³³S in the s1/2–d3/2 shell model with a Gaussian force

³³S is modelled as two protons and three neutrons outside an inert ²⁸Si core, in the finite basis of the orbits 1s1/2 and 0d3/2 at ε = 0 and 1.3 MeV. They interact only through the force v exp(−r₁₂²/(0.8 b)²), for oscillator orbitals of length b, with v = −40, −40, 8 and 8 MeV in triplet-even, singlet-even, triplet-odd and singlet-odd states. Bound the ground-state energy E, the lowest of 62 levels.

Bounds are rounded outwards (lower ones down, upper ones up). Gaps come from the printed numbers.

Diagonal elements of the interaction V, in MeV:
s1/2–s1/2, J = 0, 1: −2.06, −2.06
s1/2–d3/2, J = 1, 2: −1.74, −0.97 (T = 0) and 0.17, −0.59 (T = 1)
d3/2–d3/2, J = 0…3: −1.38, −1.04, −0.32, −1.54
Between J = 0 pairs in s1/2, d3/2, V ≈ [−2.06, −0.62; −0.62, −1.38].

Average over all determinants of protons (s1/2)², neutrons (s1/2)² (d3/2)¹. Pair counts times means of the unrounded V, isospin 0 then 1, are 3·(−2.058) + 3·(−2.058) for s1/2–s1/2 and 1·(−1.259) + 3·(−0.305) for s1/2–d3/2. With Σε = 1.3, this centroid gives E ≤ −13.22.

H is the sum over 10 pairs of V + (ε₁ + ε₂)/4, whose lowest eigenvalues, with their (J, T), are at least −2.302 (0, 1), −2.133 (1, 0), −1.737 (1, 0) and −0.892 (3, 0). So E ≥ 10·(−2.302) ≥ −23.02. By Sasaki's bound one pair state holds at most (5 − 1)/2 = 2 pairs, so filling the multiplets gives E ≥ 6·(−2.302) + 4·(−2.133) ≥ −22.35.

Minimizing ⟨H⟩ over two-body density matrices that obey necessary conditions gives a lower bound. Coupled to good angular momentum, the matrix has 15 entries, with ⟨T²⟩ ≥ 3/4. D, Q and G require ⟨O†O⟩ ≥ 0 for O = aa, a†a† and a†a, and T1 and T2 require ⟨O†O + OO†⟩ ≥ 0 for a†a†a† and a†a†a, in blocks labelled by the rank and isospin of O. Where a row's optimum clearly violates a block not yet imposed, one is named.
conditions | blocks, largest size | E ≥ | gap | violated eigenvalue | time
D | 6, 3 | −23.02 | 394% | G(1, 0): −3.2 | 10 ms
DQ | 12, 3 | −20.49 | 290% | G(1, 0): −0.98 | 20 ms
DG | 14, 4 | −14.31 | 36% | T1(3/2, 3/2): −0.042 | 30 ms
DQG | 20, 4 | −14.31 | 36% | T1(3/2, 3/2): −0.042 | 30 ms
+T1 | 27, 5 | −13.70 | 11% | T2(5/2, 1/2): −0.018 | 40 ms
+T2 | 36, 17 | −13.66 | 9.1% | – | 80 ms
From above, Hartree–Fock (60 ms) gives −13.25 and diagonalization (62 states, 10 ms) gives −13.44. So −13.66 ≤ E ≤ −13.44 MeV, with the lower bound from the +T2 row, whose own certificate isn't printed. Gaps to that upper bound are shares of 2.43 MeV, the depth of V's lowest eigenvalue.

In the trial state, the DQG certificate's squares make up its gap of 0.87 MeV (G 88%, D 12%). Of its 8 G blocks, these matter most. Listed, from unrounded values, are the lowest eigenvalue at the DQ optimum, the MeV lost if the block is dropped, its squares' value in the trial state, and the main transitions in its leading square.
block | eigenvalue | loss | value | transitions
(1, 0) | −0.98 | 1.3 | 0.40 | 47% d3/2→s1/2, 47% s1/2→s1/2, 5% d3/2→d3/2
(1, 1) | −0.23 | 0.12 | 0.19 | 79% s1/2→s1/2, 11% d3/2→s1/2, 9% d3/2→d3/2
(2, 0) | −0.49 | 0.076 | 0.14 | 90% d3/2→s1/2, 9% s1/2→d3/2

The orbits' occupations (uncertified), and the number of pairs in the fullest J = 0 isotriplet, with I the total spin:
optimum | s1/2 | d3/2 | pairs | ⟨I²⟩
DQ | 3.00 | 2.00 | 5.99 | −21.3
DQG | 3.70 | 1.30 | 2.92 | 0.0
+T1 | 3.82 | 1.18 | 2.89 | 2.7
+T2 | 3.84 | 1.16 | 2.86 | 2.5
Hartree–Fock | 3.99 | 1.01 | 2.99 | 3.8
diagonalization | 3.94 | 1.06 | 2.94 | 3.8

With ⟨H⟩ ≤ −13.44 added, the last rung proves that the lowest state has, on average, 3.58 to 3.99 nucleons in s1/2 and 1.01 to 1.42 in d3/2.